Quantum Max Cut on a ring of 4 with a dangling site on each vertex, with weights

On 8 qubits, hᵢⱼ = (1 − SWAPᵢⱼ)/2 projects on a singlet. Bound the top eigenvalue λ of Σ w hᵢⱼ over the 8 edges:
w = 2 on 1–2, 1–4, 2–3, 3–4
w = 1 on 1–5, 2–6, 3–7, 4–8

Bounds are rounded outwards (lower ones down, upper ones up). Percentages come from the printed bounds, and the share of λ that the matching achieves is rounded down.

Any state's score bounds λ from below. A maximum cut, {1,3,6,8} | {2,4,5,7}, takes every edge, and scores 12/2 as a product state. Singlets on the matching 1–4, 2–3 leave 1/4 on the other edges, and score 4 + 8/4 = 6.

From above, a star of d edges has Σh ≤ (d+1)/2, so the positive parts of 2⟨h⟩ − 1 form a fractional matching. Its dual, yᵢ + yⱼ ≥ w with y = 1 on {1,2,3,4} (0 elsewhere), gives λ ≤ (12 + 4)/2 = 8.

Squares of Hermitian operators are nonnegative, and expand by h² = h and {hᵢⱼ, hᵢₖ} = (hᵢⱼ + hᵢₖ − hⱼₖ)/2. Images are under the 8 symmetries generated by (2 4)(6 8) and (1 2)(3 4)(5 6)(7 8).
  (2 − (h₁₂ + h₁₄ + h₁₅))² = 4 − 2(h₁₂ + h₁₄ + h₁₅) − 0.5(h₂₄ + h₂₅ + h₄₅), weight 1, 4 images
The weighted sum is ≥ 0, with constant 4×4 = 16. Dropping non-edges, each coefficient of −h should reach 2w:
  1–2, 1–4, 2–3, 3–4: 2×2 = 4
  1–5, 2–6, 3–7, 4–8: 2
So λ ≤ 16/2 = 8.

Diagonalization certifies 7.82008 ≤ λ ≤ 7.82009. Measured from the lower end, the stars are 2.3% off and these squares 2.3%. At level k of a hierarchy, a semidefinite program finds the best sum of squares of degree-k polynomials in Paulis or swaps:
  Pauli level 1 (7 moments): λ ≤ 12.0001, 53% off
  swap level 1 (45 moments): λ ≤ 7.8687, 0.62% off
  Pauli level 2 (45 moments): λ ≤ 7.8390, 0.24% off
  swap level 1 plus products of two edges (71 moments): λ ≤ 7.82009, <0.001% off

Uncertified ⟨h⟩ at swap level 1 (in brackets, the top eigenstate), for one edge of each symmetry class: 0.66 (0.65) on 1–2, 0.66 (0.65) on 1–5.

Total spin 4 scores 0. For each lower total spin S, the top eigenvalue, and its bound from swap level 1 with ⟨hS²⟩ = S(S+1)⟨h⟩ imposed:
  S = 3, irrep [7,1], dimension 8 − 1 = 7: x/2 ≈ 4.562, where x² − 10x + 8 = 0; bound 4.562
  S = 2, irrep [6,2], dimension 28 − 8 = 20: 7.195; bound 7.228
  S = 1, irrep [5,3], dimension 56 − 28 = 28: x/2 ≈ 7.611, where x⁴ − 36x³ + 444x² − 2168x + 3408 = 0; bound 7.727
  S = 0, irrep [4,4], dimension 70 − 56 = 14: x/2 ≈ 7.820, where x³ − 28x² + 224x − 480 = 0; bound 7.869
Only S = 0 has a bound reaching λ.

By the printed squares alone, the matching achieves 6/8 ≥ 75.0% of λ.